Delsarte–Yudin bounds for 58 particles on the sphere S² with the long-range repulsion −r³

N = 58 classical particles lie on the unit sphere in ℝ³, and r is the chord between two. The energy E sums −r³ over all 1653 pairs, and E₀ is its minimum. Particles may coincide.

Bounds are rounded outwards (lower ones down, upper ones up) after allowing for numerical error, which can move even a round value. Gaps and the slack on the trial come from the printed bounds.

With t = x·y = 1 − r²/2, a pair has f(t) = −(2 − 2t)^(3/2). The zonal polynomials of S² are P₁ = t, P₂ = (3t² − 1)/2, P₃ = (5t³ − 3t)/2, P₄ = (35t⁴ − 30t² + 3)/8, P₅ = (63t⁵ − 70t³ + 15t)/8, … By the addition theorem, each structure factor S_k = 1 + (1/29) Σ_pairs P_k(t) is a sum of squares. For h = Σ c_k P_k,
E = 1682 c₀ − 29 h(1) + Σ_pairs (f − h) + 29 Σ_(k≥1) c_k S_k,
so E₀ ≥ 1682 c₀ − 29 h(1) if h ≤ f and c₁, c₂, … ≥ 0. Numerically f = −3.20 + 4.11 P₁ − 0.762 P₂ − 0.0970 P₃ − 0.0288 P₄ − 0.0117 P₅ − 0.00570 P₆ + … The negative P₂ term rules out h = f.

Linear programs find h, and interval arithmetic proves h ≤ f. The dual optimum (uncertified) gives a particle w partners at each contact point t, and its first negative S_k shows the least degree worth trying next.
degree | t (w) with w ≥ 0.01 | f(t) | lower bound | next S_k ≤ −0.002 (k ≤ 30) | seconds
1 | −1 (29), 1 (28) | −8, 0 | −6728.0001 | – | 0.01

The best of 300 descents puts the particles on 2 sites, to within r = 0.02: 2 sites holding 29. Pairs of sites lie at t = −1 (×1). Its S_k start 0, 58, 0, 58, 0, 58. Its verified energy gives −6728.0001 ≤ E₀ ≤ −6727.9999. Random positions average −5290, so the correlation energy (the amount that the upper bound saves) is 1438. Relative to the correlation energy, the gap is under 0.0001% at degree 1.

A short certificate is exactly
h = −4.0001 + 4 P₁,
with h ≤ f proved on 17 subintervals. It has h(1) = −0.0001 against f(1) = 0, so E₀ ≥ −6728.166. Its slack on the trial is 0.166. From unrounded values, the S_k supply under 0.1% of that. The table shares out the rest, assigning the trial's pairs to the nearest local minimum of f − h.
t | P₁ | f | h | pairs | share of slack
−1 | −1 | −8.0000 | −8.0001 | 841 | 50.9%
1 | 1 | 0 | −0.0001 | 812 | 49.1%

The same h gives E₀ ≥ −2.00005N² + 0.00005N for every N.
N | lower | trial's sites × occupancy | upper
56 | −6272.154 | 2×28 | −6271.999
57 | −6498.16 | 1×29 + 1×28 | −6495.99
58 | −6728.166 | 2×29 | −6727.9999
59 | −6962.18 | 1×30 + 1×29 | −6959.99
60 | −7200.177 | 2×30 | −7199.999

Must particles come close? If all pairs have r ≥ r₀, h ≤ f is only needed there, and degree 30 gives E ≥ −6727.033 for r₀ = 0.02. That exceeds the upper bound, so every ground state has a pair with r < 0.02.